Bound states of a waveguide junction with four leads

· · · · A · ↑
· ↑ · B C D E
· F G H I · ↓
J K L · · · ·
M · ↓ · · · ·

A to M are unit squares. Each arrow continues its row or column to infinity. With hard walls, bound the eigenvalues λₙ of −∇² below the continuum.

Bounds are rounded outwards (lower ones down, upper ones up). Gaps and binding energies come from the printed numbers.

The leads are 1 wide, so the continuum's edge is π² = 9.869604. Hersch's method gives each shared border its own number p, and adds p∫ψ² over that border to the energy on one side and −p∫ψ² on the other, which changes nothing in total. Each piece then separates into intervals with these Robin coefficients at their ends (∞ at walls), and λ₁ is at least the lowest piece's level. The table gives each interval's two coefficients and its ground state, with rounded constants and coordinates measured within the piece, and adds up the exact levels, each rounded down.

piece | x ends: ground state | y ends: ground state | level ≥
A | (∞, ∞): sin(πx) | (−2.5, ∞): sinh(2.46(1−y)) | 9.86 − 6.08 = 3.78
B | (∞, −0.1): sin(1.50x) | (−0.5, ∞): sin(1.17(1−y)) | 2.26 + 1.35 = 3.61
C | (0.1, 2.5): sin(1.20(1−x) + 0.45) | (0.5, 2.5): sin(1.40(1−y) + 0.51) | 1.45 + 1.96 = 3.41
D | (−2.5, 1): cosh(2.51(1−x) + 0.42) | (∞, ∞): sin(πy) | −6.33 + 9.86 = 3.53
E | (−1, ∞): (1−x) | (2.53, 2.53): cos(1.87y − 0.93) | 3.49
F | (∞, 0.1): sin(1.63x) | (−0.3, 2.53): sin(0.907(1−y) + 0.34) | 2.66 + 0.82 = 3.48
G | (−0.1, 0): cosh(0.322(1−x)) | (0.6, ∞): sin(1.88(1−y)) | −0.11 + 3.53 = 3.42
H | (0, 0.1): cos(0.311x) | (∞, 0.5): sin(1.84y) | 0.09 + 3.37 = 3.46
I | (−0.1, ∞): sin(1.50(1−x)) | (∞, −0.5): sin(1.17y) | 2.26 + 1.35 = 3.61
J | (∞, −1.6): sinh(1.43x) | (2.5, ∞): sin(2.38(1−y)) | −2.04 + 5.66 = 3.62
K | (1.6, −0.4): sin(0.630x + 0.38) | (∞, 0.3): sin(1.74y) | 0.39 + 3.03 = 3.42
L | (0.4, ∞): sin(1.79(1−x)) | (2.53, −0.6): sin(0.499y + 0.19) | 3.20 + 0.24 = 3.44
M | (∞, ∞): sin(πx) | (∞, −2.5): sinh(2.46y) | 9.86 − 6.08 = 3.78

The leads at E, F and L, with p = −2.53, have π² − 2.53² ≥ 3.46. So λ₁ ≥ 3.41.

Cutting off a lead 1.5 widths down with a Robin wall of coefficient κ leaves a tail that costs at least its threshold minus κ². So λₙ is at least the smaller of that and the cut region's n-th level, which finite elements bound by Lehmann–Goerisch. The same functions, with tails that decay at the rate κ, give upper bounds. Binding is the edge minus the upper bound.

n | κ | lower | upper | binding/edge | gap/binding
1 | 2.42 | 4.01124 | 4.01127 | 59.4% | 0.00051%
2 | 2.361 | 4.29271 | 4.29274 | 56.5% | 0.00054%
3 | 1.449 | 7.76774 | 7.76801 | 21.3% | 0.013%
4 | 1.269 | 8.25699 | 8.25753 | 16.3% | 0.033%
5 | 0.9184 | 9.02553 | 9.02576 | 8.55% | 0.027%
6 | 0.8445 | 9.15602 | 9.15622 | 7.23% | 0.028%

Neumann cuts at the arrows' tails leave level 7 at or above 10.74, so exactly six levels lie below the edge. The maps give the trial probabilities in percent (uncertified), with the sign of ψ, or ± where both signs matter.

n = 1, with 1% in the leads:
 ·  ·  ·  · <1  ·  ·
 ·  ·  ·  8 12  1 <1
 · 14 17 11  7  ·  ·
 1 14 14  ·  ·  ·  ·
<1  ·  ·  ·  ·  ·  ·

n = 2, with 1% in the leads:
  ·   ·   ·   ·  +1   ·   ·
  ·   ·   · +12 +23  +1  <1
  · −10  −8 +11 +12   ·   ·
 <1 −11 −10   ·   ·   ·   ·
 <1   ·   ·   ·   ·   ·   ·

n = 3, with 12% in the leads:
  ·   ·   ·   ·  +2   ·   ·
  ·   ·   ·  −2 +13 +17 +35
  ·  <1  −3 −12  ±1   ·   ·
 +1  +2  <1   ·   ·   ·   ·
 <1   ·   ·   ·   ·   ·   ·

n = 4, with 11% in the leads:
  ·   ·   ·   ·  −3   ·   ·
  ·   ·   ·  ±2 −16  ±4 +25
  ·  −1  +9 +15  ±1   ·   ·
 −4  −7  ±1   ·   ·   ·   ·
 −1   ·   ·   ·   ·   ·   ·

n = 5, with 2% in the leads (rounding makes the sum 101%):
  ·   ·   ·   ·  −2   ·   ·
  ·   ·   ·  +2  −9  −2  +2
  ·  ±2  −8  +5  +2   ·   ·
+32 +22  −3   ·   ·   ·   ·
 +8   ·   ·   ·   ·   ·   ·

n = 6, with 32% in the leads:
  ·   ·   ·   ·  <1   ·   ·
  ·   ·   ·  <1  <1  <1  <1
  · −29  ±4  <1  <1   ·   ·
 <1  ±4 +31   ·   ·   ·   ·
 <1   ·   ·   ·   ·   ·   ·